Rydberg blockade on a 40-site patch of the square lattice, at detuning Δ = 4

40 atoms sit on a square grid of spacing 1 (dots are empty):
  .  .  1  2  3  .  .
  .  4  5  6  7  8  .
  9 10 11 12 13 14 15
 16 17 18 19 20 21 22
  . 23 24 25 26 27  .
  . 28 29 30 31 32  .
 33 34  .  .  . 35 36
 37 38  .  .  . 39 40
A radius of 2.1 blockades 157 pairs. No such pair may be doubly excited. In units of half the Rabi frequency, H = −Σ σˣᵢ − Δk on the allowed configurations, where k counts excited atoms and Δ = 4. Bound the lowest energy E₀.

Bounds, including those on Hψ/ψ, ⟨k⟩ and the cliques' levels, are rounded outwards (lower ones down, upper ones up) unless marked ≈. Widths come from the printed bounds.

Keeping the blockade only inside the cliques {1,2,5}, {3,6,7,8,13}, {4,9,10,11,17}, {12,18,19,20,25}, {14,15,21,22}, {16,23}, {24,28,29,30}, {26,27,31,32}, {33,34,37,38}, {35,36,39,40} enlarges the space, which can only lower the energy. Each clique is then a superatom whose drive grows as √size, with lowest level −(4 + √(16 + 4×5))/2 = −5, −(4 + √(16 + 4×4))/2 > −4.829, −(4 + √(16 + 4×3))/2 > −4.646 and −(4 + √(16 + 4×2))/2 > −4.45, so E₀ ≥ −3×5 − 5×4.829 − 4.646 − 4.45 = −48.241.

Off-diagonal elements are ≤ 0, so E₀ ≥ min Hψ/ψ for any ψ > 0 (Barta). The N(k) configurations with k excitations leave at most F(k) atoms free to be excited. Take ψ = 1.2ᵏ. Then Hψ/ψ (last column) is lowest for an excited set that leaves the most free:
k | N | such a set | F | −k/1.2 − 4k − 1.2F ≥
0 | 1 | {} | 40 | −48
1 | 40 | {37} | 36 | −48.04
2 | 623 | {37,40} | 32 | −48.07
3 | 4929 | {9,37,40} | 26 | −45.7
4 | 21,554 | {16,28,37,40} | 22 | −45.74
5 | 52,822 | {2,4,8,16,22} | 17 | −44.57
6 | 69,842 | {2,4,8,16,22,37} | 13 | −44.6
7 | 45,317 | {16,22,25,28,32,37,40} | 10 | −45.84
8 | 12,543 | {2,4,8,16,19,22,28,37} | 6 | −45.87
9 | 1152 | {2,4,8,16,19,22,28,31,37} | 3 | −47.1
10 | 10 | {2,4,8,16,19,22,28,31,36,37} | 0 | −48.34
So this ψ gives E₀ ≥ −48.34. From above, ψ = 42ᵏ weights the rows by N×1764ᵏ, mostly k = 9 (6.1%) and k = 10 (93.8%). The unrounded weights give ⟨k⟩ ≥ 9.937, so E₀ ≤ −(4 + 2/42)⟨k⟩ ≤ −40.22.

Now let ψ be any function of k. Barta gives E₀ ≥ −46.66 if every ratio r(k) = ψ(k+1)/ψ(k) has F(k)r(k) ≤ 46.66 − 4k − k/r(k−1). Rounding each down:
  r(0) = 46.66/40 → 1.166
  r(1) = (46.66 − 4 − 1/1.166)/36 → 1.161
  r(2) = (46.66 − 8 − 2/1.161)/32 → 1.154
  r(3) = (46.66 − 12 − 3/1.154)/26 → 1.233
  r(4) = (46.66 − 16 − 4/1.233)/22 → 1.246
  r(5) = (46.66 − 20 − 5/1.246)/17 → 1.332
  r(6) = (46.66 − 24 − 6/1.332)/13 → 1.396
  r(7) = (46.66 − 28 − 7/1.396)/10 → 1.364
  r(8) = (46.66 − 32 − 8/1.364)/6 → 1.465
  r(9) = (46.66 − 36 − 9/1.465)/3 → 1.505
and finally 46.66 − 40 − 10/1.505 ≈ 0.015 ≥ 0. This is a tridiagonal eigenproblem with squared off-diagonals (k+1)F(k) = 40, 72, 96, 104, 110, 102, 91, 80, 54, 30. Rayleigh's upper bound replaces F(k) by its mean (k+1)N(k+1)/N(k), giving 40, 2²×623/40 ≈ 62.3, 3²×4929/623 ≈ 71.2, 4²×21554/4929 ≈ 70.0, 5²×52822/21554 ≈ 61.3, 6²×69842/52822 ≈ 47.6, 7²×45317/69842 ≈ 31.8, 8²×12543/45317 ≈ 17.7, 9²×1152/12543 ≈ 7.44, 10²×10/1152 ≈ 0.868.

Barta's and Rayleigh's bounds, each optimized separately, with parameters counted after symmetry and widths relative to the 2.9171 that driving provably gains below −40:
  ψ(k), from the two tridiagonal eigenvalues (10 parameters): [−46.6536, −40.2772], 219%
  a factor per excited atom (22 parameters, 3 s): [−45.7343, −42.7797], 101%
  × a function of k (31 parameters, 4 s): [−44.2857, −42.7808], 52%
  × a factor per free atom (52 parameters, 14 s): [−43.1580, −42.8954], 9.0%
  eigenvector (all 208,833 configurations, 1 s): [−42.9172, −42.9171]

With 52 parameters, the ψ found by minimizing ⟨H⟩ has min Hψ/ψ ≈ −76.48, while Barta's best ψ has ⟨H⟩ ≈ −42.64.

Eigenvectors also give E₀ ≥ −40.5903 at Δ = 3.75 and −45.2622 at 4.25. By concavity in Δ, the ground state's ⟨k⟩ lies between 4(42.9171 − 40.5903) = 9.3072 and 4(45.2622 − 42.9171) = 9.3804. So a measurement finds one of the 10 maximum independent sets with probability ≥ ⟨k⟩ − 9 ≥ 0.3072 (numerically 0.51).